Three-spin clusters in a Heisenberg magnet on a graph of five sites and seven bonds

Site i has spin sᵢ and spin vector Sᵢ (ħ = 1). Enclose the lowest eigenvalue E₀ of
  (a) H = 2S₁·S₂ + 4S₁·S₃ + 3S₂·S₃ + 2S₂·S₄ + 2S₂·S₅ + 4S₃·S₄ + 3S₃·S₅, with all spins 1/2
  (b) H = 3S₁·S₂ + 3S₁·S₃ + S₂·S₃ + S₂·S₄ + 3S₂·S₅ + S₃·S₄ + 3S₃·S₅, with all spins 1/2

Bounds are rounded outwards (lower ones down, upper ones up). Percentages come from the rounded numbers as printed.

(a) Giving each term its own lowest eigenvalue, E₀ ≥ −15. On the doublets of three spins ½, the swaps 2Sᵢ·Sⱼ + ½ act as reflections in mirrors 60° apart. So a cluster with couplings u, v, w has the levels −(u + v + w)/4 ± R/2, with R² = u² + v² + w² − uv − uw − vw, and a quartet at (u + v + w)/4. Split H into these parts:
  2S₁·S₂ + 2S₁·S₃ has R² = 4 + 4 − 4 = 4, minimum −2
  (3/2)S₁·S₃ + (3/2)S₃·S₄ has R² = 9/4 + 9/4 − 9/4 = 9/4, minimum −3/2
  (1/2)S₁·S₃ + (1/2)S₃·S₅ has R² = 1/4 + 1/4 − 1/4 = 1/4, minimum −1/2
  2S₂·S₃ + 2S₂·S₄ + 2S₃·S₄ has R² = 4 + 4 + 4 − 4 − 4 − 4 = 0, minimum −3/2
  S₂·S₃ + 2S₂·S₅ + 2S₃·S₅ has R² = 1 + 4 + 4 − 2 − 2 − 4 = 1, minimum −7/4
  (1/2)S₃·S₄ + (1/2)S₃·S₅ has R² = 1/4, minimum −1/2
The shared terms add up: 2 + 3/2 + 1/2 = 4 for S₁·S₃; 3/2 + 2 + 1/2 = 4 for S₃·S₄; 1/2 + 2 + 1/2 = 3 for S₃·S₅; 2 + 1 = 3 for S₂·S₃. So E₀ ≥ −31/4 = −7.75.

For an upper bound, take 4a + 4b − 3c, where a = (1,2)(3,4), b = (1,3)(2,5), c = (2,4)(3,5) are products of singlets (↑↓ − ↓↑)/√2, with the free spin up. Between two of them, Sᵢ·Sⱼ is −3/4 or 3/4 times the overlap if their bonds link i to j in an odd or even number of steps, and otherwise 0. So
  ⟨a|H|a⟩ = (3/4)(−2 − 4) = −9/2
  ⟨a|b⟩ = 1/4, ⟨a|H|b⟩ = (3/16)(−2 − 4 + 3 − 2 − 2 − 4 − 3) = −21/8
  ⟨a|c⟩ = −1/4, ⟨a|H|c⟩ = (−3/16)(−2 − 4 + 3 − 2 − 2 − 4 − 3) = 21/8
  ⟨b|H|b⟩ = (3/4)(−4 − 2) = −9/2
  ⟨b|c⟩ = −1/4, ⟨b|H|c⟩ = (−3/16)(−2 − 4 + 3 − 2 − 2 − 4 − 3) = 21/8
  ⟨c|H|c⟩ = (3/4)(−2 − 3) = −15/4
and ⟨H⟩ = [16·(−9/2) + 32·(−21/8) − 24·(21/8) + 16·(−9/2) − 24·(21/8) + 9·(−15/4)]/[16 + 32·(1/4) − 24·(−1/4) + 16 − 24·(−1/4) + 9] = −1551/244 ≤ −6.3565.

Hence −7.75 ≤ E₀ ≤ −6.3565, a gap of 22% of the trial energy's depth below the spectrum's mean (at 0). Numerically (uncertified) E₀ ≈ −6.3787, so the lower bound has 98% of the slack.

(b) Term by term, E₀ ≥ −45/4. Split H into these parts:
  3S₁·S₂ + 3S₁·S₃ has R² = 9 + 9 − 9 = 9, minimum −3
  S₂·S₃ + S₂·S₄ + S₃·S₄ has R² = 1 + 1 + 1 − 1 − 1 − 1 = 0, minimum −3/4
  3S₂·S₅ + 3S₃·S₅ has R² = 9, minimum −3
So E₀ ≥ −27/4 = −6.75.

For an upper bound, take a + 3b + 2c − d, where a = (1,2)(3,4), b = (1,3)(2,5), c = (1,2)(3,5), d = (2,4)(3,5). So
  ⟨a|H|a⟩ = (3/4)(−3 − 1) = −3
  ⟨a|b⟩ = 1/4, ⟨a|H|b⟩ = (3/16)(−3 − 3 + 1 − 1 − 3 − 1 − 3) = −39/16
  ⟨a|c⟩ = 1/2, ⟨a|H|c⟩ = (3/8)(−3 − 1 − 3) = −21/8
  ⟨a|d⟩ = −1/4, ⟨a|H|d⟩ = (−3/16)(−3 − 3 + 1 − 1 − 3 − 1 − 3) = 39/16
  ⟨b|H|b⟩ = (3/4)(−3 − 3) = −9/2
  ⟨b|c⟩ = 1/2, ⟨b|H|c⟩ = (3/8)(−3 − 3 + 1 − 3 − 3) = −33/8
  ⟨b|d⟩ = −1/4, ⟨b|H|d⟩ = (−3/16)(−3 − 3 + 1 − 1 − 3 − 1 − 3) = 39/16
  ⟨c|H|c⟩ = (3/4)(−3 − 3) = −9/2
  ⟨c|d⟩ = −1/2, ⟨c|H|d⟩ = (−3/8)(−3 − 1 − 3) = 21/8
  ⟨d|H|d⟩ = (3/4)(−1 − 3) = −3
and ⟨H⟩ = [−3 + 6·(−39/16) + 4·(−21/8) − 2·(39/16) + 9·(−9/2) + 12·(−33/8) − 6·(39/16) + 4·(−9/2) − 4·(21/8) − 3]/[1 + 6·(1/4) + 4·(1/2) − 2·(−1/4) + 9 + 12·(1/2) − 6·(−1/4) + 4 − 4·(−1/2) + 1] = −451/76 ≤ −5.9342.

Hence −6.75 ≤ E₀ ≤ −5.9342, a gap of 14% of the trial energy's depth below the spectrum's mean (at 0). Numerically E₀ ≈ −5.9361, so the lower bound has over 99% of the slack.